Bounds on the charge gap of a C₁₂H₁₂ non-Kekulé diradical with one square in the extended Hubbard model

The molecule is C₁₂H₁₂, with the SMILES [CH2]C=CC(C=C[CH2])=CC1=CC=C1. Its 12 carbons, numbered in that order, have one π orbital each, and the 12 bonds are 1–2–…–7, 8–9–10–11–12, 4–8 and 9–12. The Hamiltonian is H = −t Σ hᵢⱼ + U Σ nᵢ↑nᵢ↓ + V Σ (nᵢ − 1)(nⱼ − 1), where hᵢⱼ = Σσ (c†ᵢσ cⱼσ + h.c.) hops along a bond. Here t = 1, U = 4 and V = 1 on the bonds, so energies are in units of t.

E(N) is the lowest energy of this finite lattice model with N π electrons and any spin. We bound Δ = E(13) + E(11) − 2E(12), the model's ionization energy less its electron affinity.

Bounds are rounded outwards (lower ones down, upper ones up). Differences and percentages come from the printed numbers.

The Hückel levels are ±2.2449, ±1.9103, ±1.4142, ±1.0564, ±0.4414 and 0 (twice), so 12 free electrons leave an open shell, with two in the two orbitals at 0. The interaction alone is least for occupations such as 111111111110, 111111111111 and 211111111111, with 11, 12 and 13 electrons. The graph is bipartite, so particle–hole symmetry gives E(13) = E(11) + 4.

energy | N = 11 | N = 12 | N = 13 | second difference
free electrons | −14.1344 | −14.1344 | −14.1344 | 0.0000
least interaction energy | 0 | 0 | 4 | 4
best determinant found (upper bounds) | −7.642 | −6.675 | −3.642 | 2.066
Lanczos vector (upper bounds) | −8.791 | −7.635 | −4.791 | 1.688

The Lanczos vectors have spins 1/2, 1 and 1/2. To prove Δ > 0, lower bounds on E(11) and E(13) must add up to more than 2×(−7.635) = −15.270. For each N we minimize ⟨H⟩ over moments for which ⟨A†B⟩ is a positive semidefinite matrix and ⟨A†(Σnᵢ − N)⟩ = 0, averaging over the four permutations of the atoms that preserve H, and verify the dual solution in interval arithmetic. For N = 11 and 13 every multiplet has a member with total Sᶻ = ½, so that is fixed too. Rung 0 draws A and B from 1, cᵢσ, nᵢ, nᵢ↑nᵢ↓, cᵢ↑cᵢ↓ and the spins Sᵢ, and each later rung adds a family, all together with adjoints, spin-rotated images and i ↔ j.

rung | added | most moments | seconds | E(11) ≥ | E(12) ≥ | E(13) ≥ | Δ ≥ | Δ ≤
0 | – | 467 | 0.6 | −14.849 | −14.135 | −10.849 | −10.428 | 14.688
1 | nᵢ↓cᵢ↑ on the 12 atoms | 669 | 1.0 | −11.704 | −10.159 | −7.704 | −4.138 | 6.736
2 | c†ᵢσ cⱼσ′ and cᵢσ cⱼσ′ on the 12 bonds | 1625 | 9.0 | −10.241 | −8.787 | −6.241 | −1.212 | 3.992
3 | Sᶻᵢcⱼ↑ + S⁻ᵢcⱼ↓ on the 12 bonds | 2219 | 22 | −9.738 | −8.247 | −5.738 | −0.206 | 2.912
4 | nᵢcⱼ↑ on the 12 bonds | 3159 | 36 | −9.553 | −8.112 | −5.553 | 0.164 | 2.642
5 | c†ⱼ↓cᵢ↑cᵢ↓ on the 12 bonds | 4398 | 85 | −9.417 | −8.043 | −5.417 | 0.436 | 2.504

Rung 4 is the first to prove Δ > 0. By the last, 12 electrons are favoured over both 11 and 13 for every chemical potential between −7.635 + 9.417 = 1.782 and −5.417 + 7.635 = 2.218. The last brackets on the three energies are 0.626, 0.408 and 0.626 wide, which makes that on Δ 2.068 wide, or 123% of the trial states' |Δ|.

Rung 3 gives these bounds when it is told less about the sector.

rung 3 with | E(11) ≥ | E(12) ≥ | E(13) ≥ | Δ ≥ | Δ ≤
no condition on Sᶻ | −9.786 | −8.247 | −5.786 | −0.302 | 2.912
only ⟨Σnᵢ⟩ = N | −9.789 | −8.247 | −5.789 | −0.308 | 2.912

These are some of the last rung's uncertified moments, with the symmetry-averaged trial states' in brackets.

moment | N = 11 | N = 12 | N = 13
⟨n₁⟩ | 0.924 (0.875) | 1.000 (1.000) | 1.076 (1.125)
⟨n₂⟩ | 0.951 (0.945) | 1.000 (1.000) | 1.049 (1.055)
⟨n₃⟩ | 0.890 (0.804) | 1.000 (1.000) | 1.110 (1.196)
⟨n₄⟩ | 0.910 (0.896) | 1.000 (1.000) | 1.090 (1.104)
⟨n₈⟩ | 0.901 (0.973) | 1.000 (1.000) | 1.099 (1.027)
⟨n₉⟩ | 0.908 (0.933) | 1.000 (1.000) | 1.092 (1.067)
⟨n₁₀⟩ | 0.916 (0.994) | 1.000 (1.000) | 1.084 (1.006)
Σ⟨nᵢ↑nᵢ↓⟩ | 1.093 (1.198) | 1.343 (1.365) | 2.092 (2.198)

For other values of V rung 3 gives:

V | E(11) | E(12) | E(13) | Δ ≥ | trial Δ | Δ ≤
0 | [−8.366, −7.713] | [−6.985, −6.546] | [−4.366, −3.713] | 0.360 | 1.666 | 2.544
0.5 | [−8.989, −8.199] | [−7.553, −7.051] | [−4.989, −4.199] | 0.124 | 1.704 | 2.708
2 | [−12.194, −10.992] | [−10.563, −9.180] | [−8.194, −6.992] | −2.028 | 0.376 | 3.142
4 | [−27.562, −26.921] | [−24.146, −22.939] | [−23.562, −22.921] | −5.246 | −3.964 | −1.550